Particular solutions in a convex hexagon

The vertices are A(1, 0), B(2, 0), C(3, 1), D(2, 2), E(1, 2) and F(0, 1), anticlockwise. Enclose the lowest eigenvalues of the continuum −∇² with hard walls.

Bounds are rounded outwards (lower ones down, upper ones up), and the relative error ε is rounded up.

In polar coordinates about a corner, with θ = 0 on the next side and continuous across the polygon, write [ν] = J_ν(2.19r) sin νθ. If ν is a multiple of 180°/angle, this vanishes on both adjacent sides. The sum u of the terms below solves −∇²u = 2.19²u exactly, and is fitted to be small on the walls. Every fit starts from an accurate finite-element estimate of the level.

corner | angle | terms | r, θ at (1.6, 1) | value there
A | 135° | 2.12[4/3] + 6.36[8/3] − 7.46[4] | 1.166, 59.0° | 2.316
B | 135° | 2.12[4/3] − 6.35[8/3] − 7.46[4] | 1.077, 66.8° | 1.542
C | 90° | −7.08[2] | 1.400, 45.0° | −3.444
D | 135° | 2.11[4/3] + 6.36[8/3] − 7.44[4] | 1.077, 68.2° | 1.535
E | 135° | 2.12[4/3] − 6.35[8/3] − 7.47[4] | 1.166, 76.0° | 2.315
F | 90° | −7.12[2] | 1.600, 45.0° | −3.262

side | u at its midpoint, corner by corner | proved bound on its size along the side
AB | −1.0258 + 1.0233 + 1.0327 − 1.0316 = −0.0014 | 0.0094
BC | 0.9410 − 3.6534 + 1.7929 + 0.9311 = 0.0116 | 0.020
CD | 1.7961 − 3.6513 + 0.9358 + 0.9311 = 0.0117 | 0.020
DE | 1.0283 + 1.0298 − 1.0258 − 1.0316 = 0.0007 | 0.011
EF | −3.655 + 1.793 + 0.926 + 0.944 = 0.008 | 0.022
FA | 0.938 + 0.926 + 1.797 − 3.653 = 0.008 | 0.023

On the disc of radius 0.95 about (1.6, 1), the angular mean of u is 1.002 J₀(2.19r), whose square integrates to 1.002²π×0.95²(J₀² + J₁²), with J₀ = 0.178 and J₁ = 0.570 at the rim. So ‖u‖ ≥ 1.00. Then ε = (wall maximum)√area/‖u‖ ≤ 0.023√4/1.00 ≤ 0.047, and Moler–Payne puts a level between 2.19²/(1 ± ε), in [4.58, 5.04]. It is λ₁, since finite elements prove λ₂ ≥ 10.9. Longer sums, with the wavenumber refitted, give:

terms | relative error ε | lower | upper | time
24 | 0.00059 | 4.7936 | 4.7994 | 0.2 s
32 | 1.5×10⁻⁵ | 4.79646 | 4.79662 | 0.2 s
40 | 1.8×10⁻⁷ | 4.7965383 | 4.7965402 | 0.2 s

With one corner left out and all 40 terms placed at the others, ε is 0.012 without A (ν = 4/3), 0.012 without B (ν = 4/3), 0.012 without D (ν = 4/3), 0.012 without E (ν = 4/3), 9.1×10⁻⁷ without C (ν = 2) and 4.7×10⁻⁷ without F (ν = 2).

Higher levels are enclosed in the same way, and numbered by finite-element bounds on their neighbours.

level | the one before ≤ | the next ≥ | ε, 40 terms | enclosure
2 | 4.80 | 13.1 | 1.1×10⁻⁷ | 11.0209359 to 11.0209384
3 | 11.1 | 19.0 | 5.0×10⁻⁶ | 13.24075 to 13.24089
4 | 13.3 | 22.0 | 1.8×10⁻⁵ | 19.29290 to 19.29360